Single positivity conditions for spinless fermions on a graph of six sites and eight bonds

The c are fermion operators, and n = c†c. There are N particles. Enclose the lowest eigenvalue E₀ of
  (a) H = 6n₁n₂ + 6n₂n₃ + 6n₂n₄ + 6n₂n₅ + 6n₂n₆ + 6n₄n₅ + 6n₄n₆ + 6n₅n₆ − (c†₁c₂ + c†₂c₃ + c†₂c₄ + c†₂c₅ + c†₂c₆ + c†₄c₅ + c†₄c₆ + c†₅c₆ + h.c.); N = 3
  (b) H = 8n₁n₂ + 8n₂n₃ + 8n₂n₄ + 8n₂n₅ + 8n₂n₆ + 8n₄n₅ + 8n₄n₆ + 8n₅n₆ + (c†₁c₂ + c†₂c₃ + c†₂c₄ + c†₂c₅ + c†₂c₆ − c†₄c₅ − c†₄c₆ − c†₅c₆ + h.c.); N = 3

Bounds are rounded outwards (lower ones down, upper ones up). Percentages come from the rounded numbers as printed.

(a) H is unchanged by complex conjugation and the site permutations (4 5 6), (1 3) and (4 5). Average the ground state over the group that these generate, and write ≃ between operators that then have equal means. Then H ≃ −4c†₁c₂ − 6c†₂c₄ − 6c†₄c₅ + 12n₁n₂ + 18n₂n₄ + 18n₄n₅. The aim is to write this as a constant plus positive multiples of operators P with ⟨P⟩ ≥ 0. Below, |A|² is A†A. The standard conditions D, Q and G are A†A for A made of cc, c†c† and c†c, while T1 and T2 are A†A + AA† for ccc and c†cc.

With inequalities on single sites and bonds, the operators are
  P₁ = n₁n₂ (D)
  P₂ = (1 − n₁)(1 − n₂) = 1 − n₁ − n₂ + n₁n₂ (Q)
  P₃ = |n₁(1 − n₂) − c†₁c₂|² = n₁ + n₂ − 2n₁n₂ − (c†₁c₂ + h.c.) ≃ n₁ + n₂ − 2c†₁c₂ − 2n₁n₂
  P₄ = n₂n₄ (D)
  P₅ = (1 − n₂)(1 − n₄) = 1 − n₂ − n₄ + n₂n₄ (Q)
  P₆ = |n₂(1 − n₄) − c†₂c₄|² = n₂ + n₄ − 2n₂n₄ − (c†₂c₄ + h.c.) ≃ n₂ + n₄ − 2c†₂c₄ − 2n₂n₄
  P₇ = n₄n₅ (D)
  P₈ = (1 − n₄)(1 − n₅) = 1 − n₄ − n₅ + n₄n₅ ≃ 1 − 2n₄ + n₄n₅ (Q)
  P₉ = |n₄(1 − n₅) − c†₄c₅|² = n₄ + n₅ − 2n₄n₅ − (c†₄c₅ + h.c.) ≃ 2n₄ − 2c†₄c₅ − 2n₄n₅
Then H ≃ 14P₁ + 2P₂ + 2P₃ + 21P₄ + 3P₅ + 3P₆ + 21P₇ + 3P₈ + 3P₉ − 8, so E₀ ≥ −8.

Allowing triangles and tetrahedra too, the new operators are
  P₁₀ = Σn − 3 ≃ −3 + 2n₁ + n₂ + 3n₄ (mean 0)
  P₁₁ = |n₁(1 − n₂) − 3c†₁c₂|² = n₁ + 9n₂ − 10n₁n₂ − (3c†₁c₂ + h.c.) ≃ n₁ + 9n₂ − 6c†₁c₂ − 10n₁n₂
  P₁₂ = |n₁(1 − n₂) − 5c†₁c₂|² = n₁ + 25n₂ − 26n₁n₂ − (5c†₁c₂ + h.c.) ≃ n₁ + 25n₂ − 10c†₁c₂ − 26n₁n₂
  P₁₃ = |2n₂(1 − n₄) − c†₂c₄|² = 4n₂ + n₄ − 5n₂n₄ − (2c†₂c₄ + h.c.) ≃ 4n₂ + n₄ − 4c†₂c₄ − 5n₂n₄
  P₁₄ = (n₂ + n₄ + n₅ + n₆ − 1)(n₂ + n₄ + n₅ + n₆ − 2) = 2 − 2n₂ − 2n₄ − 2n₅ − 2n₆ + 2n₂n₄ + 2n₂n₅ + 2n₂n₆ + 2n₄n₅ + 2n₄n₆ + 2n₅n₆ ≃ 2 − 2n₂ − 6n₄ + 6n₂n₄ + 6n₄n₅ (consecutive integers)
Then 64H ≃ 578P₁ + 738P₂ + 96P₄ + 192P₉ + 352P₁₀ + 21P₁₁ + 13P₁₂ + 96P₁₃ + 256P₁₄ − 194, so E₀ ≥ −97/32 ≥ −3.0313.

For an upper bound, take the state (unnormalized; a ket lists its sites' occupations, and its own creation operators stand in the order of those sites):
  |111000⟩ − |110100⟩ − |110010⟩ − |110001⟩ − 7|101100⟩ − 7|101010⟩ − 7|101001⟩ − |011100⟩ − |011010⟩ − |011001⟩ on sites 1, 2, 3, 4, 5 and 6, with ⟨c†₁c₂⟩ = ⟨c†₂c₃⟩ = 3/22, ⟨c†₂c₄⟩ = ⟨c†₂c₅⟩ = ⟨c†₂c₆⟩ = 1/22, ⟨c†₄c₅⟩ = ⟨c†₄c₆⟩ = ⟨c†₅c₆⟩ = 51/154, ⟨n₁n₂⟩ = ⟨n₂n₃⟩ = 2/77, ⟨n₂n₄⟩ = ⟨n₂n₅⟩ = ⟨n₂n₆⟩ = 1/77, ⟨n₄n₅⟩ = ⟨n₄n₆⟩ = ⟨n₅n₆⟩ = 0
This gives −4·(3/22) − 6·(1/22) − 6·(51/154) = −216/77 from the hopping and 12·(2/77) + 18·(1/77) = 6/11 from the interaction. So ⟨H⟩ = −174/77 ≤ −2.2597.

Hence −3.0313 ≤ E₀ ≤ −2.2597, a gap of 28% of the energy that the trial state gains by hopping (2.805). Numerically (uncertified) E₀ ≈ −2.3704, so the lower bound has 86% of the slack.

(b) Average as before. Then H ≃ 4c†₁c₂ + 6c†₂c₄ − 6c†₄c₅ + 16n₁n₂ + 24n₂n₄ + 24n₄n₅.

With inequalities on single sites and bonds, the operators are
  P₁ = n₁n₂ (D)
  P₂ = (1 − n₁)(1 − n₂) = 1 − n₁ − n₂ + n₁n₂ (Q)
  P₃ = |n₁(1 − n₂) + c†₁c₂|² = n₁ + n₂ − 2n₁n₂ + (c†₁c₂ + h.c.) ≃ n₁ + n₂ + 2c†₁c₂ − 2n₁n₂
  P₄ = n₂n₄ (D)
  P₅ = (1 − n₂)(1 − n₄) = 1 − n₂ − n₄ + n₂n₄ (Q)
  P₆ = |n₂(1 − n₄) + c†₂c₄|² = n₂ + n₄ − 2n₂n₄ + (c†₂c₄ + h.c.) ≃ n₂ + n₄ + 2c†₂c₄ − 2n₂n₄
  P₇ = n₄n₅ (D)
  P₈ = (1 − n₄)(1 − n₅) = 1 − n₄ − n₅ + n₄n₅ ≃ 1 − 2n₄ + n₄n₅ (Q)
  P₉ = |n₄(1 − n₅) − c†₄c₅|² = n₄ + n₅ − 2n₄n₅ − (c†₄c₅ + h.c.) ≃ 2n₄ − 2c†₄c₅ − 2n₄n₅
Then H ≃ 18P₁ + 2P₂ + 2P₃ + 27P₄ + 3P₅ + 3P₆ + 27P₇ + 3P₈ + 3P₉ − 8, so E₀ ≥ −8.

Allowing triangles and tetrahedra too, the new operators are
  P₁₀ = Σn − 3 ≃ −3 + 2n₁ + n₂ + 3n₄ (mean 0)
  P₁₁ = |n₁(1 − n₂) + 5c†₁c₂|² = n₁ + 25n₂ − 26n₁n₂ + (5c†₁c₂ + h.c.) ≃ n₁ + 25n₂ + 10c†₁c₂ − 26n₁n₂
  P₁₂ = |2n₂(1 − n₄) + c†₂c₄|² = 4n₂ + n₄ − 5n₂n₄ + (2c†₂c₄ + h.c.) ≃ 4n₂ + n₄ + 4c†₂c₄ − 5n₂n₄
  P₁₃ = |3n₂(1 − n₄) + c†₂c₄|² = 9n₂ + n₄ − 10n₂n₄ + (3c†₂c₄ + h.c.) ≃ 9n₂ + n₄ + 6c†₂c₄ − 10n₂n₄
  P₁₄ = (n₂ + n₄ + n₅ + n₆ − 1)(n₂ + n₄ + n₅ + n₆ − 2) = 2 − 2n₂ − 2n₄ − 2n₅ − 2n₆ + 2n₂n₄ + 2n₂n₅ + 2n₂n₆ + 2n₄n₅ + 2n₄n₆ + 2n₅n₆ ≃ 2 − 2n₂ − 6n₄ + 6n₂n₄ + 6n₄n₅ (consecutive integers)
Then 85H ≃ 916P₁ + 1328P₂ + 270P₄ + 255P₉ + 647P₁₀ + 34P₁₁ + 42P₁₂ + 57P₁₃ + 425P₁₄ − 237, so E₀ ≥ −237/85 ≥ −2.7883.

For an upper bound, take the state:
  |111000⟩ + 6|101100⟩ + 6|101010⟩ + 6|101001⟩ on sites 1, 2, 3, 4, 5 and 6, with ⟨c†₁c₂⟩ = ⟨c†₂c₃⟩ = ⟨n₂n₄⟩ = ⟨n₂n₅⟩ = ⟨n₂n₆⟩ = ⟨n₄n₅⟩ = ⟨n₄n₆⟩ = ⟨n₅n₆⟩ = 0, ⟨c†₂c₄⟩ = ⟨c†₂c₅⟩ = ⟨c†₂c₆⟩ = −6/109, ⟨c†₄c₅⟩ = ⟨c†₄c₆⟩ = ⟨c†₅c₆⟩ = 36/109, ⟨n₁n₂⟩ = ⟨n₂n₃⟩ = 1/109
This gives 6·(−6/109) − 6·(36/109) = −252/109 from the hopping and 16·(1/109) = 16/109 from the interaction. So ⟨H⟩ = −236/109 ≤ −2.1651.

Hence −2.7883 ≤ E₀ ≤ −2.1651, a gap of 27% of the energy that the trial state gains by hopping (2.312). Numerically E₀ ≈ −2.2869, so the lower bound has 80% of the slack.